Raising a 2-RDM bound without knowing the answer: 5 electrons in 6 orbitals of CrH₂⁺

CrH₂⁺, bent to 120°. It lies in the yz plane. Bond lengths in Å: Cr–H3 1.65. We keep 5 electrons in 6 atom-centred combinations of ROHF/def2-SVP orbitals of the doublet, and freeze the other 20. They are 1 = dxy(Cr), 2 = sd(Cr→H3), 3 = s(H3), 4 = dz²(Cr), 5 = sd(Cr), 6 = dxz(Cr).

H = Σ h_pq E_pq + ½ Σ (pq|rs)(E_pq E_rs − δ_qr E_ps), where E_pq = a_p†a_q + b_p†b_q, and a and b annihilate up and down electrons. Our bounds are for this finite model, defined by these rounded integrals, with h_pq = h_qp, (pq|rs) = (qp|rs) = (rs|pq) and all others zero. Repulsion integrals under 2 were replaced by their mean field. All energies are in millihartree.
h11 = −3188, h22 = −2689, h33 = −2071, h44 = −3201, h55 = −2670, h66 = −3082, h16 = −17, h23 = −154, h24 = −5, h25 = 459, h34 = 3, h35 = −103, h45 = 4
(11|11) = 806, (11|22) = 602, (11|33) = 318, (11|44) = 745, (11|55) = 607, (11|66) = 711, (22|22) = 534, (22|33) = 320, (22|44) = 607, (22|55) = 496, (22|66) = 573, (33|33) = 682, (33|44) = 313, (33|55) = 289, (33|66) = 306, (44|44) = 829, (44|55) = 592, (44|66) = 744, (55|55) = 517, (55|66) = 569, (66|66) = 738
(12|12) = 21, (13|13) = 2, (14|14) = 36, (15|15) = 13, (16|16) = 30, (23|23) = 14, (24|24) = 20, (25|25) = 51, (26|26) = 20, (34|34) = 2, (35|35) = 5, (36|36) = 2, (45|45) = 26, (46|46) = 18, (56|56) = 27
(11|23) = −10, (11|25) = −137, (11|34) = −2, (11|35) = 31, (11|45) = −8, (22|16) = 10, (22|23) = −4, (22|25) = −105, (22|35) = 21, (22|45) = 8, (33|16) = 8, (33|23) = 30, (33|25) = −30, (33|34) = 2, (33|35) = −6, (33|45) = 5, (44|23) = −11, (44|25) = −127, (44|35) = 31, (55|23) = −7, (55|25) = −99, (55|35) = 23, (55|45) = −3, (66|23) = −9, (66|24) = 4, (66|25) = −115, (66|35) = 29, (66|45) = −9
(12|14) = −4, (12|15) = −4, (12|36) = 2, (12|46) = 3, (12|56) = 9, (14|15) = 2, (14|26) = −11, (16|24) = 7, (16|25) = −6, (23|25) = 3, (24|25) = −2, (24|45) = −8, (25|35) = −8, (26|56) = −5, (34|45) = 3, (36|56) = 3, (46|56) = 5

We want a good lower bound on the energy E of the lowest doublet, and will compare with a trial state only at the end. The variational 2-RDM (two-electron reduced density matrix) lower bound, or bootstrap, is a semidefinite program. Its unknowns are the one- and two-body moments (expectation values), and it minimizes ⟨H⟩ under conditions that the true state meets. The moments that it finds, the minimizer, need not be those of any state. They can be taken real, and averaged over spin rotations and the changes of orbitals' signs that leave H unchanged. For an open shell, averaging over rotations makes the program smaller but the bound weaker. We start with the sum rules ⟨N⟩ = 5, ⟨E_pq N⟩ = 5⟨E_pq⟩ and ⟨S²⟩ = ¾, and with ⟨O†O⟩ ≥ 0 for every O that removes two electrons (the P condition), adds two (Q) or moves one (G). At each step we try further conditions, going on to larger ones, up to a limit, if none gains much. We shortlist them by their results, and from that list keep the cheapest that gains at least two thirds as much as the best.

For orbital 1, say, α1 = a1†a1, β1 = b1†b1, α1′ = 1 − α1, n1 = E11, m1 = 2 − n1, q1 = n1 − 1, S1 is its spin, and s1 and d1 project on single and double occupation. Numbers are computed in floating point unless they are called proved. Proved bounds are rounded outwards. Unproved energies and gains can be off by 1 in their last digit, as we round them so that they add up. Working uses the printed numbers, an expectation value given without working uses the unrounded moments, and a 0 may be a small number rounded.

Step 1. P, Q and G give −9305.256. We show a few of the moments, rounded, in units of 10⁻⁴.
moment | meaning | minimizer
q6 | excess electrons in dxz(Cr) | −3877
n5 | electrons in sd(Cr) | 2768
q2 | excess electrons in sd(Cr→H3) | −1752
q4q6 | excess electrons in dz²(Cr) times excess electrons in dxz(Cr) | −4981
q1q6 | excess electrons in dxy(Cr) times excess electrons in dxz(Cr) | −3899
q2q3 | excess electrons in sd(Cr→H3) times excess electrons in s(H3) | −2347
S2·S3 | spin correlation of sd(Cr→H3) and s(H3) | −4602
S1·S3 | spin correlation of dxy(Cr) and s(H3) | −1622
S3·S4 | spin correlation of s(H3) and dz²(Cr) | −1280
E32 | an electron from sd(Cr→H3) to s(H3) | 7843
E61² | a pair from dxy(Cr) to dxz(Cr) | −4315
E52 | an electron from sd(Cr→H3) to sd(Cr) | −2434

Erdahl's T1 condition is ⟨O†O + OO†⟩ ≥ 0 for any sum O of products of three annihilators. The three-body terms cancel. T2 is like T1, but for products of a creator followed by two annihilators. The negative eigenvalues of the whole T1 matrix, over spin orbitals, add up to −17995 in those units, with most weight on products of the orbitals 446 (12%), 115 (9%), 146 (8%) and 135 (6%). Those of T2 add up to −67557, led by 5†46 (3%), 1†46 (3%), 6†16 (2%) and 6†23 (2%).

To find the numbered tests, we scan thousands of simple inequalities at the minimizer, and pick a few that it breaks, favouring short ones with a large estimated gain.

(1) An odd number of electrons in dxy(Cr), sd(Cr→H3), s(H3) and sd(Cr) leaves a net spin. With Y = q1 + q2 + q3 + n5 and T = S1 + S2 + S3 + S5, Y + 2Tz is odd, so its square is at least 1, and averaging over rotations gives 3Y² + 4T² ≥ 3.
⟨Y²⟩ = ⟨3 + n5 − s1 − s2 − s3 + 2 d5 + 2 q1q2 + 2 q1q3 + 2 q1n5 + 2 q2q3 + 2 q2n5 + 2 q3n5⟩ = 30000 + 2768 − 6744 − 6382 − 7512 + 2(773) + 2(131) + 2(323) + 2(−2007) + 2(−2347) + 2(−1808) + 2(−257) = 1746
⟨T²⟩ = ⟨¾ s1 + ¾ s2 + ¾ s3 + ¾ s5 + 2 S1·S2 + 2 S1·S3 + 2 S1·S5 + 2 S2·S3 + 2 S2·S5 + 2 S3·S5⟩ = ¾(6744) + ¾(6382) + ¾(7512) + ¾(1221) + 2(378) + 2(−1622) + 2(−166) + 2(−4602) + 2(−211) + 2(−490) ≈ 2968
⟨3Y² + 4T² − 3⟩ = 3(1746) + 4(2968) − 30000 = −12890, which is impossible.

(2) X = −q4 − q6, or 2 less the electrons in dz²(Cr) and dxz(Cr), takes integer values, so X² ≥ X.
⟨X⟩ = ⟨−q4 − q6⟩ = −845 − (−3877) = 3032
⟨X²⟩ = ⟨2 − s4 − s6 + 2 q4q6⟩ = 20000 − 6699 − 1591 + 2(−4981) = 1748
⟨½X(X − 1)⟩ = ½(1748) − ½(3032) = −642, which is impossible.

T2′ extends T2 by letting each of its two squares add its own single annihilators, on any of the same orbitals, to O. Braces limit O to some orbitals. Three sets in braces give the orbitals for each of O's three factors. Doublet or quartet limits O to that spin. We can ask that a few orbitals have a positive reduced density matrix, with only the electron numbers and spins that the other orbitals can complete. Its higher moments are new unknowns, shared with any other condition on those orbitals.
A condition's cost is its number of Lagrange multipliers: one for an equation or inequality, and r(r + 1)/2 for each spin block with r rows, which makes 2034 for P, Q and G. Its least eigenvalue is that of its matrix at the current minimizer, in the moments' units, with a row for each distinct product of operators. Its gain is the rise in the bound when we add it and solve again. A density matrix has a row for each allowed state. Higher moments are chosen to make the least eigenvalue as large as possible, even where kept conditions share them.
To search for good orbitals for a type of condition, we estimate the gains of many choices, solve with up to three of the most promising, and list the best. Other candidates may just take the orbitals of a numbered test. In all we solve with 15 conditions, and list 7.
condition | cost | least eigenvalue | gain
(1) alone | 1 | – | 3.579
density matrix of {4,6} | 15 | −210 | 2.851
T1 on {4,5,6} | 37 | −1007 | 2.413
T2 on {1,6} | 39 | −43 | 0.001
quartet T2 on {1,2,3} | 45 | −167 | 0.288
T2′ on {1,6}†{1}{1,6} | 58 | −419 | 0.494
quartet T2 on {2,3,4}†{1,3,5}{2,3,5} | 171 | −263 | 1.491
We keep (1) alone, and the bound rises to −9301.677.

Step 2. From here on we mostly pick moments that have changed a lot, or that a test below depends on.
moment | meaning | last minimizer | minimizer
s4 | dz²(Cr) singly occupied | 6699 | 7420
S1·S6 | spin correlation of dxy(Cr) and dxz(Cr) | 418 | −388
S3·S4 | spin correlation of s(H3) and dz²(Cr) | −1280 | −1589
S4·S6 | spin correlation of dz²(Cr) and dxz(Cr) | −1086 | −255
E61E42 | electrons from dxy(Cr) to dxz(Cr) and from sd(Cr→H3) to dz²(Cr) | −662 | −1160

The negative eigenvalues of T1 add up to −16208, led by 446 (14%), 115 (10%), 116 (5%) and 234 (5%). Those of T2 add up to −64928, led by 4†23 (3%), 5†46 (3%), 6†15 (2%) and 1†16 (2%).

(3) An odd number of electrons in sd(Cr→H3), s(H3) and dxz(Cr) leaves a net spin. With Y = q2 + q3 − 2 q4 − q6 and T = S2 + S3 + S6, Y + 2Tz is odd, so 3Y² + 4T² ≥ 3.
⟨Y²⟩ = ⟨7 − s2 − s3 − 4 s4 − s6 + 2 q2q3 − 4 q2q4 − 2 q2q6 − 4 q3q4 − 2 q3q6 + 4 q4q6⟩ = 70000 − 6488 − 7543 − 4(7420) − 1373 + 2(−2311) − 4(391) − 2(−251) − 4(203) − 2(−446) + 4(−4306) = 2088
⟨T²⟩ = ⟨¾ s2 + ¾ s3 + ¾ s6 + 2 S2·S3 + 2 S2·S6 + 2 S3·S6⟩ = ¾(6488) + ¾(7543) + ¾(1373) + 2(−4641) + 2(−188) + 2(−141) = 1613
⟨3Y² + 4T² − 3⟩ = 3(2088) + 4(1613) − 30000 = −17284, which is impossible.

(4) This tests a diagonal element of T1 on dz²(Cr) and dxz(Cr), with u = a4b4a6, writing (u,v) for ⟨u†v + vu†⟩.
(u,u) = ⟨α4β4α6 + α4′β4′α6′⟩ = ⟨½ − ½ s4 + ½ q4q6⟩ = 5000 − ½(7420) + ½(−4306) = −863, which is impossible.

(5) While s(H3) holds one electron, the other orbitals have spin 0 or 1, to make ½ in all. Then S3·S = ½(S² + S3² − (S − S3)²) is ¾ or −¼. So S3·S ≥ −¼ s3.
⟨S3·S⟩ = ⟨¾ s3 + S1·S3 + S2·S3 + S3·S4 + S3·S5 + S3·S6⟩ = ¾(7543) + (−1155) + (−4641) + (−1589) + (−528) + (−141) ≈ −2397
⟨¼ s3 + S3·S⟩ = ¼(7543) + (−2397) ≈ −511, which is impossible.

We solve with 18 conditions, and list 10.
condition | cost | least eigenvalue | gain
T1 on {4}{4}{6} | 1 | −863 | 1.496
(5) alone | 1 | – | 0.284
(3) alone | 1 | – | 0.963
T1 on {4,6} | 3 | −863 | 1.496
(5) for every choice of orbitals | 6 | – | 0.285
T2 on {1,6} | 39 | −226 | 0.037
quartet T2 on {4,5}†{2,4,5}{3,4,5} | 78 | −452 | 1.545
T1 on {1,4,5,6} | 220 | −1181 | 6.081
quartet T2 on {2,3,4,5} | 300 | −530 | 2.137
T2′ on {1,4,6}†{1,4}{1,6} | 423 | −1334 | 1.372
We keep T1 on {1,4,5,6}, and the bound rises to −9295.596.

Step 3. The unit is now 10⁻³.
moment | meaning | last minimizer | minimizer
s6 | dxz(Cr) singly occupied | 137 | 397
S1·S2 | spin correlation of dxy(Cr) and sd(Cr→H3) | 72 | 49
S3·S6 | spin correlation of s(H3) and dxz(Cr) | −14 | −44
S4·S6 | spin correlation of dz²(Cr) and dxz(Cr) | −26 | −120
E32 | an electron from sd(Cr→H3) to s(H3) | 782 | 791

The negative eigenvalues of T1 add up to −1354, led by 123 (9%), 235 (6%), 234 (6%) and 135 (5%). Those of T2 add up to −5189, led by 4†23 (3%), 6†23 (3%), 1†23 (2%) and 4†35 (2%).

(6) Let T = S2 + S3, the spin of sd(Cr→H3) and s(H3), and R = S − T. They must couple to spin ½, so T·S = ½(S² + T² − R²) is 0 if T² = 0, and otherwise has these ranges: T² = ¾, −¼ to ¾; T² = 2, −½ to 1. So T² + 3 T·S ≥ 0.
⟨T²⟩ = ⟨¾ s2 + ¾ s3 + 2 S2·S3⟩ = ¾(641) + ¾(750) + 2(−465) ≈ 113
⟨T·R⟩ = ⟨S1·S2 + S2·S4 + S2·S5 + S2·S6 + S1·S3 + S3·S4 + S3·S5 + S3·S6⟩ = 49 + (−1) + 2 + (−24) + (−116) + (−128) + (−54) + (−44) = −316
With T·S = T² + T·R, ⟨T² + 3 T·S⟩ = ⟨4 T² + 3 T·R⟩ = 4(113) + 3(−316) = −496, which is impossible.

We solve with 16 conditions, and list 6.
condition | cost | least eigenvalue | gain
(6) for every choice of orbitals | 15 | – | 4.445
T2 on {1,2} | 39 | 138 | 0.000
quartet T2 on {2,3,4,5} | 300 | −38 | 0.971
T2′ on {2,3,4,5}†{2,3}{3,5} | 744 | −34 | 1.667
quartet T2 on {2,3,4,5}†{1,3,4,6}{2,3,4,6} | 820 | −41 | 2.410
T1 on {1,2,3,4,5} | 875 | −50 | 4.317
We keep (6) for every choice of orbitals, and the bound rises to −9291.151.

Step 4. The unit is now 10⁻⁴.
moment | meaning | last minimizer | minimizer
S1·S5 | spin correlation of dxy(Cr) and sd(Cr) | 111 | −356
S4·S6 | spin correlation of dz²(Cr) and dxz(Cr) | −1201 | −2286
E32 | an electron from sd(Cr→H3) to s(H3) | 7913 | 7960
E23E52 | electrons from s(H3) to sd(Cr→H3) and from sd(Cr→H3) to sd(Cr) | −476 | −574
E32E52 | electrons from sd(Cr→H3) to s(H3) and from sd(Cr→H3) to sd(Cr) | −928 | −1061

The negative eigenvalues of T1 add up to −10124, led by 123 (10%), 235 (7%), 146 (6%) and 135 (6%). Those of T2 add up to −38555, led by 4†23 (3%), 4†35 (3%), 6†23 (3%) and 5†46 (2%).

(7) This tests the amplitude for moving an electron from sd(Cr→H3) to s(H3) with the T1 operators u = a3b3a5, v = a2a3b3, w = b2a3a5 and x = a2b2a3.
(u,u) = ⟨α3β3α5 + α3′β3′α5′⟩ = ⟨½ − ½ q3 − ½ s3 + ½ q3n5⟩ = 852
(v,v) = ⟨α2α3β3 + α2′α3′β3′⟩ = ⟨½ − ½ s3 + ½ q2q3⟩ = 48
(w,w) = ⟨β2α3α5 + β2′α3′α5′⟩ = ⟨¼ − ¼ q2 − ¼ q3 + ¼ q2q3 + ¼ q2n5 + ¼ q3n5 − ⅓ S2·S3 − ⅓ S2·S5 + ⅓ S3·S5⟩ = 3165
(x,x) = ⟨α2β2α3 + α2′β2′α3′⟩ = ⟨½ − ½ s2 + ½ q2q3⟩ = 481
(u,v) = ⟨−a5†a2 + a5†a2α3 + a5†a2β3⟩ = ⟨½ E52q3⟩ = 16
(u,w) = ⟨b3†b2 − b3†b2α3 − b3†b2α5⟩ = ⟨½ E32 − ½ E32n3 − ⅓ E32n5 − ⅙ E52E35⟩ = 1743
(u,x) = ⟨−a5†b3†b2a2⟩ = ⟨−½ E32E52⟩ = 531
(v,w) = ⟨−a5†b2†b3a2⟩ = ⟨−⅙ E53 − ⅙ E53q2 − ⅓ E23E52⟩ = 221
(v,x) = ⟨b3†b2 − b3†b2α2 − b3†b2α3⟩ = ⟨−½ E32n3 + ½ E32m2⟩ = 117
(w,x) = ⟨−a5†a2 + a5†a2β2 + a5†a2α3⟩ = ⟨⅙ E52 − ½ E52m2 + ⅙ E52q3 − ⅙ E32E53⟩ = 906
For O = 4u + 3v − 2w − x, (O,O) = 16(852) + 9(48) + 4(3165) + 481 + 24(16) − 16(1743) − 8(531) − 12(221) − 6(117) + 4(906) = −4277, which is impossible.

We solve with 16 conditions, and list 8.
condition | cost | least eigenvalue | gain
density matrix of {2,3,5} | 104 | −23 | 2.529
(7) for every choice of orbitals | 120 | – | 1.272
T1 on {2,3,4,5} | 220 | −375 | 3.069
quartet T2 on {2,3,4,5} | 300 | −248 | 0.325
T2 on {2,3,5} | 423 | −93 | 0.115
quartet T2 on {2,4,5,6}†{1,3,4,5}{2,3,4,5} | 820 | −299 | 0.613
T1 on {1,2,3,4,5} | 875 | −533 | 4.035
T2′ on {1,2,4,6}†{1,4,6}{1,4,6} | 1068 | −469 | 0.576
We keep T1 on {2,3,4,5}, and the bound rises to −9288.082.

Step 5.
moment | meaning | last minimizer | minimizer
s6 | dxz(Cr) singly occupied | 4524 | 3890
n5q6 | electrons in sd(Cr) times excess electrons in dxz(Cr) | 486 | 21
q4q6 | excess electrons in dz²(Cr) times excess electrons in dxz(Cr) | −2401 | −2920
E32 | an electron from sd(Cr→H3) to s(H3) | 7960 | 8057
E41² | a pair from dxy(Cr) to dz²(Cr) | −254 | −283

The negative eigenvalues of T1 add up to −8953, led by 123 (12%), 146 (7%), 236 (6%) and 346 (6%). Those of T2 add up to −28173, led by 4†23 (4%), 2†46 (3%), 6†23 (3%) and 5†46 (2%).

(8) This tests the amplitude for moving two electrons from dxy(Cr) and sd(Cr→H3) to dz²(Cr) and dxz(Cr) with the T1 operators u = a4b4a6, v = a1b1a6, w = a1a2b4 and x = b1a2a4.
(u,u) = ⟨α4β4α6 + α4′β4′α6′⟩ = ⟨½ − ½ s4 + ½ q4q6⟩ = 85
(v,v) = ⟨α1β1α6 + α1′β1′α6′⟩ = ⟨½ − ½ s1 + ½ q1q6⟩ = 655
(w,w) = ⟨α1α2β4 + α1′α2′β4′⟩ = ⟨¼ + ¼ q1q2 + ¼ q1q4 + ¼ q2q4 + ⅓ S1·S2 − ⅓ S1·S4 − ⅓ S2·S4⟩ = 2367
(x,x) = ⟨β1α2α4 + β1′α2′α4′⟩ = ⟨¼ + ¼ q1q2 + ¼ q1q4 + ¼ q2q4 − ⅓ S1·S2 − ⅓ S1·S4 + ⅓ S2·S4⟩ = 2179
(u,v) = ⟨a4†b4†b1a1⟩ = ⟨½ E41²⟩ = −142
(u,w) = ⟨−a4†a6†a2a1⟩ = ⟨−⅙ E41E62 + ⅙ E61E42⟩ = −528
(u,x) = ⟨a6†b4†b1a2⟩ = ⟨⅓ E41E62 + ⅙ E61E42⟩ = 278
(v,w) = ⟨−a6†b1†b4a2⟩ = ⟨−⅙ E12E64 − ⅓ E62E14⟩ = −337
(v,x) = ⟨−a1†a6†a4a2⟩ = ⟨−⅙ E12E64 + ⅙ E62E14⟩ = 228
(w,x) = ⟨−a1†b4†b1a4⟩ = ⟨⅔ S1·S4⟩ = 303
For O = 5u + 2v + w − x, (O,O) = 25(85) + 4(655) + 2367 + 2179 + 20(−142) + 10(−528) − 10(278) + 4(−337) − 4(228) − 2(303) = −4475, which is impossible.

We solve with 16 conditions, and list 7.
condition | cost | least eigenvalue | gain
(8) with any coefficients | 10 | −162 | 0.209
T2 on {2,3,4} | 423 | −59 | 0.035
density matrix of {1,2,4,6} | 846 | −22 | 4.398
T1 on {1,2,4,5,6} | 875 | −527 | 2.445
quartet T2 on {2,3,4,5,6} | 1275 | −194 | 0.531
quartet T2 on {1,2,4,5,6}†{2,4,5,6}{3,4,5,6} | 1275 | −205 | 0.504
T2′ on {1,2,3,4,6}†{4,6}{1,4,6} | 1395 | −540 | 0.744
We keep the density matrix of {1,2,4,6}, and the bound rises to −9283.684.

Step 6.
moment | meaning | last minimizer | minimizer
s1 | dxy(Cr) singly occupied | 5962 | 6158
s4 | dz²(Cr) singly occupied | 6911 | 7785
q1n5 | excess electrons in dxy(Cr) times electrons in sd(Cr) | −1005 | −1347
S3·S6 | spin correlation of s(H3) and dxz(Cr) | −410 | −7
E32 | an electron from sd(Cr→H3) to s(H3) | 8057 | 8224

The negative eigenvalues of T1 add up to −6483, led by 356 (8%), 256 (7%), 236 (7%) and 123 (6%). Those of T2 add up to −25782, led by 5†15 (5%), 5†45 (4%), 5†25 (3%) and 1†23 (3%).

(9) This tests the amplitude for moving a pair from dxy(Cr) to dxz(Cr) with the T1 operators u = a1b1a5, v = a1b1a2, w = a1b1a3 and x = a5a6b6.
(u,u) = ⟨α1β1α5 + α1′β1′α5′⟩ = ⟨½ − ½ q1 − ½ s1 + ½ q1n5⟩ = 286
(v,v) = ⟨α1β1α2 + α1′β1′α2′⟩ = ⟨½ − ½ s1 + ½ q1q2⟩ = 1975
(w,w) = ⟨α1β1α3 + α1′β1′α3′⟩ = ⟨½ − ½ s1 + ½ q1q3⟩ = 2110
(x,x) = ⟨α5α6β6 + α5′α6′β6′⟩ = ⟨½ − ½ q6 − ½ s6 + ½ n5q6⟩ = 4577
(u,v) = ⟨−a5†a2 + a5†a2α1 + a5†a2β1⟩ = ⟨½ E52q1⟩ = 381
(u,w) = ⟨−a5†a3 + a5†a3α1 + a5†a3β1⟩ = ⟨½ E53q1⟩ = −189
(u,x) = ⟨a6†b6†b1a1⟩ = ⟨½ E61²⟩ = −970
(v,w) = ⟨−a3†a2 + a3†a2α1 + a3†a2β1⟩ = ⟨½ E32q1⟩ = 1368
(v,x) = 0
(w,x) = 0
For O = 10u − 4v + 3w + 2x, (O,O) = 100(286) + 16(1975) + 9(2110) + 4(4577) − 80(381) + 60(−189) + 40(−970) − 24(1368) − 16(0) + 12(0) = −15954, which is impossible.

We solve with 19 conditions, and list 10.
condition | cost | least eigenvalue | gain
T1 on {1,6}{1,6}{2,3,5} | 84 | −272 | 0.428
quartet T2 on {2,3,4,5} | 300 | −287 | 0.735
T2 on {2,3,5} | 423 | −104 | 0.269
quartet T2 on {2,4,5}†{1,3,4,5}{2,3,4,5} | 465 | −270 | 0.701
T1 on {1,2,3,5,6} | 875 | −328 | 1.506
T1 on {1,2,4,5,6} | 875 | −170 | 0.529
T2′ on {2,3,4,5}†{1,3}{1,2,5} | 1695 | −276 | 0.644
all of T1 | 2695 | −518 | 6.581
T2′ on {2,3,4,5} | 2928 | −306 | 1.959
quartet T2 | 4095 | −466 | 3.977
We keep all of T1, and the bound rises to −9277.103.

Step 7. The unit is now 10⁻³.
moment | meaning | last minimizer | minimizer
s4 | dz²(Cr) singly occupied | 779 | 694
S1·S4 | spin correlation of dxy(Cr) and dz²(Cr) | 72 | 45
S3·S4 | spin correlation of s(H3) and dz²(Cr) | −111 | −73
E32 | an electron from sd(Cr→H3) to s(H3) | 822 | 835
E64² | a pair from dz²(Cr) to dxz(Cr) | 3 | −68

The negative eigenvalues of T2 add up to −765, led by 5†15 (6%), 5†45 (6%), 5†25 (5%) and 5†35 (5%).

We solve with 7 conditions, and list 5.
condition | cost | least eigenvalue | gain
quartet T2 on {2,3,4,5,6} | 1275 | −19 | 0.285
density matrices of {2,3,4,5} and {2,3,5,6} | 1692 | −0.59 | 1.646
quartet T2 on {2,4,5,6}†{1,2,3,4,5}{2,3,4,5,6} | 1830 | −19 | 0.291
quartet T2 | 4095 | −26 | 1.223
all of T2 | 27531 | −28 | 2.548
We keep all of T2, and the bound rises to −9274.555.

We stop here, as the conditions' gains have become small next to their total so far.

How much is still missing? The bound has risen by 30.701, while the sum of T2's negative eigenvalues, in units of 10⁻⁴, has gone from −67557 to 0. But that sum can't see what T2 itself misses, so a small one doesn't mean a small gap. To know, we need an upper bound.
A configuration lists the number of electrons in each orbital. The upper bound comes from a trial state, here the lowest doublet eigenvector, at −9270.523. Its main configurations, with their weights rounded down, are 111101 63.6%, 102101 16.9%, 120101 10.2%, 101111 6.9%, 110111 0.64%, 111011 0.36%. So the gap was 34.733 and is now 4.032, with 88% of it closed.

These seven additions cost 31528. Leaving out each addition in turn would lose 0.000, 0.000, 0.180, 0.000, 0.840, 0.691 and 2.548. So T1 on {1,4,5,6}, for one, could now be dropped. For comparison, P, Q and G would leave 10.004 with all of T1 at a cost of 2695, or 5.649 with all of T2′ at a cost of 30201.

For the member of the multiplet with Sz = S, which S₊ annihilates, instead of the average over rotations, P, Q and G alone would cost 5772 and leave an energy gap of 14.782.

For the conditions that we kept, the Lagrange multipliers write H as a constant plus terms with nonnegative expectation values (a sum-of-squares certificate, too long to print). Rounding them and the trial state, checking in exact arithmetic and rounding the result outwards proves −9274.556 ≤ E ≤ −9270.522.
Evaluating the certificate in the trial state shows where the remaining gap is, rounded so as to add up: 0.174 in P, 0.013 in Q, 0.293 in G, 0.405 in (6) for every choice of orbitals, 0.180 in the density matrix of {1,2,4,6}, 0.931 in all of T1 and 2.036 in all of T2. The other conditions have under 0.001 each.